From DQG towards DQG+T1+T2, one inequality at a time: CH₃SeH with C–Se at 3.3 Å, (8e, 8o)

The model geometry is Cs, with these bond lengths in Å: C–Se 1.95; C–H1, C–H3 1.09; C–H2 1.09; Se–H4 1.47. Angles: H2–C–Se 106°, H1–C–Se 111°, H4–Se–C 95°. Dihedrals: H1–C–Se–H4 62°, H2–C–Se–H4 180°. From there C–Se is set to 3.3 Å, the pieces moving rigidly. H is the Coulomb Hamiltonian of 8 electrons in the 8 natural orbitals of a ¹A′ CASSCF/def2-SVP solution, with 18 inner orbitals (13 a′, 5 a″) kept full. This finite model is defined by its integrals in double precision, and its lower bounds say nothing about the continuum.

Orbitals (Cs labels; main atomic weights):
1 (a′): σ(C–H); C 2s 50%, H1/H3 1s 30%
2 (a″): σ(C–H1, C–H3); C 2p 55%, H1/H3 1s 44%
3 (a′): σ(C–H2); C 2p 55%, H2 1s 29%
4 (a′): σ(C–Se); Se 4p 55%, C 2p 40%
5 (a′): σ*(C–Se); C 2p 47%, Se 4p 45%
6 (a′): σ*(C–H2); C 2p 38%, H2 1s 34%
7 (a″): σ*(C–H1, C–H3); H1/H3 1s 53%, C 2p 39%
8 (a′): σ*(C–H); C 2s 37%, H1/H3 1s 33%

The determinant Φ with occupations |22220000⟩ lies at −2439.5490 hartree. E is H's lowest singlet eigenvalue, in millihartree (mEh) from there, and −E will be called the correlation energy. Starting from the DQG lower bound, how much does each short violated inequality of type T1 or T2 buy?

Energy bounds are rounded outwards (lower ones down, upper ones up). The gaps and percentages that follow come from the printed numbers.

⟨H⟩ is linear in the one- and two-electron density matrices (the moments), so its minimum under conditions that every state obeys is a lower bound, here certified in interval arithmetic. The minimizing moments are called the optimum. With annihilators a, occupations n = a†a and their total N, ⟨B†B⟩ ≥ 0 for any linear combination B of monomials aa (D), a†a† (Q) or a†a (G). For aaa (T1) or a†aa (T2), the three-electron terms cancel in ⟨B†B + BB†⟩ ≥ 0. The moments are spin-invariant, and obey the sum rules ⟨X(N − 8)⟩ = ⟨XS_z⟩ = 0 for X = 1 or a†a.

Full CI (924 ¹A′ functions) gives a state Ψ with the leading weights |22220000⟩ 0.745, |22202000⟩ 0.221, |12120101⟩ 0.0034, |11220011⟩ 0.0032, |22020200⟩ 0.0032, |20220020⟩ 0.0032 and occupations 1.983, 1.977, 1.976, 1.539, 0.461, 0.022, 0.021, 0.020. Ψ proves E ≤ −151.997 and is numerically exact, so a lower bound's gap to that is its own slack. DQG gives E ≥ −166.43, a gap of 9.5% of the correlation energy, and DQG+T1+T2 gives E ≥ −152.285 (0.19%, in 4.0 s). Each step below finds a few monomials that expose a violation in the last optimum, imposes the condition on all their combinations (a small block of its matrix), and minimizes again. Progress is given as a share of the way from DQG to DQG+T1+T2. Moments are uncertified, and those of the DQG optimum include the occupations 1.977, 1.972, 1.972, 1.537, 0.464, 0.027, 0.027, 0.024.

Step 1. The optimum violates T1 on orbitals 3 [σ(C–H2)], 6 [σ*(C–H2)] and 8 [σ*(C–H)]. Take B₁ = a₈↓a₈↑a₆↑ and B₂ = a₆↑a₃↓a₃↑ (braces are anticommutators).
rounded mean of | Ψ | DQG
{B₁†, B₁} = n₆↑n₈↑n₈↓ + (1−n₆↑)(1−n₈↑)(1−n₈↓) = 1 − n₆↑ − n₈↑ − n₈↓ + n₆↑n₈↑ + n₆↑n₈↓ + n₈↑n₈↓ | 0.9762 | 0.9825
{B₂†, B₂} = n₃↑n₃↓n₆↑ + (1−n₃↑)(1−n₃↓)(1−n₆↑) | 0.0025 | 0.0002
{B₁†, B₂} = [n₆↑ + (1−n₆↑)]a†₈↑a†₈↓a₃↓a₃↑ = a†₈↑a†₈↓a₃↓a₃↑ | −0.0308 | −0.0406
In the last column the cross term's size exceeds the Cauchy–Schwarz limit √(0.9825×0.0002) = 0.0140. For B = B₁ + 16B₂, ⟨B†B + BB†⟩ = 0.9825 + 256×0.0002 − 32×0.0406 = −0.2655, against 0.6306 in Ψ. Then E ≥ −166.40, up by 0.03, and 0.2% of the way.

Step 2. The optimum violates T1 on orbitals 1 [σ(C–H)], 6 [σ*(C–H2)] and 8 [σ*(C–H)]. Take B₁ = a₈↑a₆↑a₁↓ and B₂ = a₈↑a₆↓a₁↑.
rounded mean of | Ψ | after step 1
{B₁†, B₁} = n₁↓n₆↑n₈↑ + (1−n₁↓)(1−n₆↑)(1−n₈↑) = 1 − n₁↓ − n₆↑ − n₈↑ + n₁↓n₆↑ + n₁↓n₈↑ + n₆↑n₈↑ | 0.0031 | 0.0004
{B₂†, B₂} = n₁↑n₆↓n₈↑ + (1−n₁↑)(1−n₆↓)(1−n₈↑) | 0.0037 | 0.0003
{B₁†, B₂} = [n₈↑ + (1−n₈↑)]a†₁↓a†₆↑a₆↓a₁↑ = a†₁↓a†₆↑a₆↓a₁↑ | 0.0007 | 0.0020
In the last column the cross term's size exceeds the Cauchy–Schwarz limit √(0.0004×0.0003) = 0.0003. For B = B₁ − B₂, ⟨B†B + BB†⟩ = 0.0004 + 0.0003 − 2×0.0020 = −0.0033, against 0.0054 in Ψ. Then E ≥ −166.37, up by 0.03, and 0.4% of the way.

Step 3. The optimum violates T1 on orbitals 1 [σ(C–H)], 3 [σ(C–H2)], 6 [σ*(C–H2)], 7 [σ*(C–H1, C–H3)] and 8 [σ*(C–H)]. Take B₁ = a₈↑a₇↑a₃↓ and B₂ = a₇↑a₆↑a₁↓.
rounded mean of | Ψ | after step 2
{B₁†, B₁} = n₃↓n₇↑n₈↑ + (1−n₃↓)(1−n₇↑)(1−n₈↑) = 1 − n₃↓ − n₇↑ − n₈↑ + n₃↓n₇↑ + n₃↓n₈↑ + n₇↑n₈↑ | 0.0073 | 0.0078
{B₂†, B₂} = n₁↓n₆↑n₇↑ + (1−n₁↓)(1−n₆↑)(1−n₇↑) | 0.0044 | −0.0003
{B₁†, B₂} = −[n₇↑ + (1−n₇↑)]a†₃↓a†₈↑a₆↑a₁↓ = −a†₃↓a†₈↑a₆↑a₁↓ | 0.0035 | 0.0033
The last column's −0.0003 for B₂ is already impossible, and the cross term makes it worse. For B = B₁ − 2B₂, ⟨B†B + BB†⟩ = 0.0078 − 4×0.0003 − 4×0.0033 = −0.0066, against 0.0109 in Ψ. Then E ≥ −166.30, up by 0.07, and 0.9% of the way.

Step 4. The optimum violates T2 on orbitals 1 [σ(C–H)], 5 [σ*(C–Se)] and 8 [σ*(C–H)]. Take B₁ = a†₅↓a₈↑a₁↓ and B₂ = a†₅↓a₅↑a₁↓.
rounded mean of | Ψ | after step 3
{B₁†, B₁} = n₁↓(1−n₅↓)n₈↑ + (1−n₁↓)n₅↓(1−n₈↑) = n₅↓ − n₁↓n₅↓ + n₁↓n₈↑ − n₅↓n₈↑ | 0.0062 | 0.0034
{B₂†, B₂} = n₁↓n₅↑(1−n₅↓) + (1−n₁↓)(1−n₅↑)n₅↓ | 0.0028 | 0.0008
{B₁†, B₂} = [n₁↓(1−n₅↓) − (1−n₁↓)n₅↓]a†₈↑a₅↑ = (n₁↓ − n₅↓)a†₈↑a₅↑ | 0.0008 | 0.0030
In the last column the cross term's size exceeds the Cauchy–Schwarz limit √(0.0034×0.0008) = 0.0016. For B = B₁ − B₂, ⟨B†B + BB†⟩ = 0.0034 + 0.0008 − 2×0.0030 = −0.0018, against 0.0074 in Ψ. Then E ≥ −166.28, up by 0.02, and 1.1% of the way.

Step 5. The optimum violates T1 on orbitals 2 [σ(C–H1, C–H3)], 7 [σ*(C–H1, C–H3)] and 8 [σ*(C–H)]. Take B₁ = a₈↓a₈↑a₇↑ and B₂ = a₇↑a₂↓a₂↑.
rounded mean of | Ψ | after step 4
{B₁†, B₁} = n₇↑n₈↑n₈↓ + (1−n₇↑)(1−n₈↑)(1−n₈↓) = 1 − n₇↑ − n₈↑ − n₈↓ + n₇↑n₈↑ + n₇↑n₈↓ + n₈↑n₈↓ | 0.9762 | 0.9821
{B₂†, B₂} = n₂↑n₂↓n₇↑ + (1−n₂↑)(1−n₂↓)(1−n₇↑) | 0.0023 | 0.0002
{B₁†, B₂} = [n₇↑ + (1−n₇↑)]a†₈↑a†₈↓a₂↓a₂↑ = a†₈↑a†₈↓a₂↓a₂↑ | −0.0289 | −0.0365
In the last column the cross term's size exceeds the Cauchy–Schwarz limit √(0.9821×0.0002) = 0.0140. For B = B₁ + 18B₂, ⟨B†B + BB†⟩ = 0.9821 + 324×0.0002 − 36×0.0365 = −0.2671, against 0.6810 in Ψ. Then E ≥ −166.25, up by 0.03, and 1.3% of the way.

Step 6. The optimum violates T1 on orbitals 1 [σ(C–H)], 4 [σ(C–Se)] and 5 [σ*(C–Se)]. Take B₁ = a₄↑a₁↓a₁↑ and B₂ = a₅↓a₅↑a₄↑.
rounded mean of | Ψ | after step 5
{B₁†, B₁} = n₁↑n₁↓n₄↑ + (1−n₁↑)(1−n₁↓)(1−n₄↑) = 1 − n₁↑ − n₁↓ − n₄↑ + n₁↑n₁↓ + n₁↑n₄↑ + n₁↓n₄↑ | 0.7599 | 0.7664
{B₂†, B₂} = n₄↑n₅↑n₅↓ + (1−n₄↑)(1−n₅↑)(1−n₅↓) | 0.0006 | 0.0003
{B₁†, B₂} = [n₄↑ + (1−n₄↑)]a†₁↑a†₁↓a₅↓a₅↑ = a†₁↑a†₁↓a₅↓a₅↑ | −0.0100 | −0.0315
In the last column the cross term's size exceeds the Cauchy–Schwarz limit √(0.7664×0.0003) = 0.0152. For B = B₁ + 16B₂, ⟨B†B + BB†⟩ = 0.7664 + 256×0.0003 − 32×0.0315 = −0.1648, against 0.5935 in Ψ. Then E ≥ −166.23, up by 0.02, and 1.4% of the way.

Step 7. The optimum violates T2 on orbitals 1 [σ(C–H)], 2 [σ(C–H1, C–H3)], 5 [σ*(C–Se)], 7 [σ*(C–H1, C–H3)] and 8 [σ*(C–H)]. Take B₁ = a†₁↓a₈↑a₅↑, B₂ = a†₇↓a₈↑a₂↑ and B₃ = a†₈↓a₈↑a₁↑.
rounded mean of | Ψ | after step 6
{B₁†, B₁} = (1−n₁↓)n₅↑n₈↑ + n₁↓(1−n₅↑)(1−n₈↑) = n₁↓ − n₁↓n₅↑ − n₁↓n₈↑ + n₅↑n₈↑ | 0.7590 | 0.7659
{B₂†, B₂} = n₂↑(1−n₇↓)n₈↑ + (1−n₂↑)n₇↓(1−n₈↑) | 0.0111 | 0.0099
{B₃†, B₃} = n₁↑n₈↑(1−n₈↓) + (1−n₁↑)(1−n₈↑)n₈↓ | 0.0043 | 0.0011
{B₁†, B₂} = [n₈↑ + (1−n₈↑)]a†₅↑a†₇↓a₂↑a₁↓ = a†₅↑a†₇↓a₂↑a₁↓ | −0.0058 | −0.0168
{B₁†, B₃} = −[n₈↑ + (1−n₈↑)]a†₅↑a†₈↓a₁↓a₁↑ = −a†₅↑a†₈↓a₁↓a₁↑ | −0.0024 | −0.0315
{B₂†, B₃} = −[n₈↑ + (1−n₈↑)]a†₂↑a†₈↓a₇↓a₁↑ = −a†₂↑a†₈↓a₇↓a₁↑ | −0.0034 | −0.0036
For B = B₁ + 5B₂ + 13B₃, the last column gives ⟨B†B + BB†⟩ = 0.7659 + 25×0.0099 + 169×0.0011 − 10×0.0168 − 26×0.0315 − 130×0.0036 = −0.2557, against 1.2008 in Ψ. Then E ≥ −166.16, up by 0.07, and 1.9% of the way.

Step 8. The optimum violates T1 on orbitals 1 [σ(C–H)], 4 [σ(C–Se)], 5 [σ*(C–Se)] and 8 [σ*(C–H)]. Take B₁ = a₈↑a₄↓a₄↑ and B₂ = a₅↑a₄↑a₁↓.
rounded mean of | Ψ | after step 7
{B₁†, B₁} = n₄↑n₄↓n₈↑ + (1−n₄↑)(1−n₄↓)(1−n₈↑) = 1 − n₄↑ − n₄↓ − n₈↑ + n₄↑n₄↓ + n₄↑n₈↑ + n₄↓n₈↑ | 0.2323 | 0.2293
{B₂†, B₂} = n₁↓n₄↑n₅↑ + (1−n₁↓)(1−n₄↑)(1−n₅↑) | 0.0018 | 0.0002
{B₁†, B₂} = −[n₄↑ + (1−n₄↑)]a†₄↓a†₈↑a₅↑a₁↓ = −a†₄↓a†₈↑a₅↑a₁↓ | 0.0092 | 0.0166
In the last column the cross term's size exceeds the Cauchy–Schwarz limit √(0.2293×0.0002) = 0.0068. For B = B₁ − 9B₂, ⟨B†B + BB†⟩ = 0.2293 + 81×0.0002 − 18×0.0166 = −0.0533, against 0.2125 in Ψ. Then E ≥ −166.14, up by 0.02, and 2.1% of the way.

Some later steps, taken in the same way:
step | type | the block's lowest eigenvalue | E ≥ | of the way | gap over −E
10 | T2 | −0.0018 | −166.03 | 2.8% | 9.2%
15 | T2 | −0.0011 | −165.81 | 4.4% | 9.1%
20 | T1 | −0.0010 | −165.61 | 5.8% | 9.0%
30 | T1 | −0.00069 | −165.42 | 7.1% | 8.8%
40 | T2 | −0.0011 | −165.15 | 9.0% | 8.7%

At step 10, withdrawing the block of step 1, 2, 3, 4, 5, 6, 7 or 8 would cost 0.05, under 0.01, 0.07, 0.01, 0.02, 0.03, 0.08 or under 0.01 mEh. After step 40, the whole matrices still have an eigenvalue of −0.0067 in T1 and −0.010 in T2.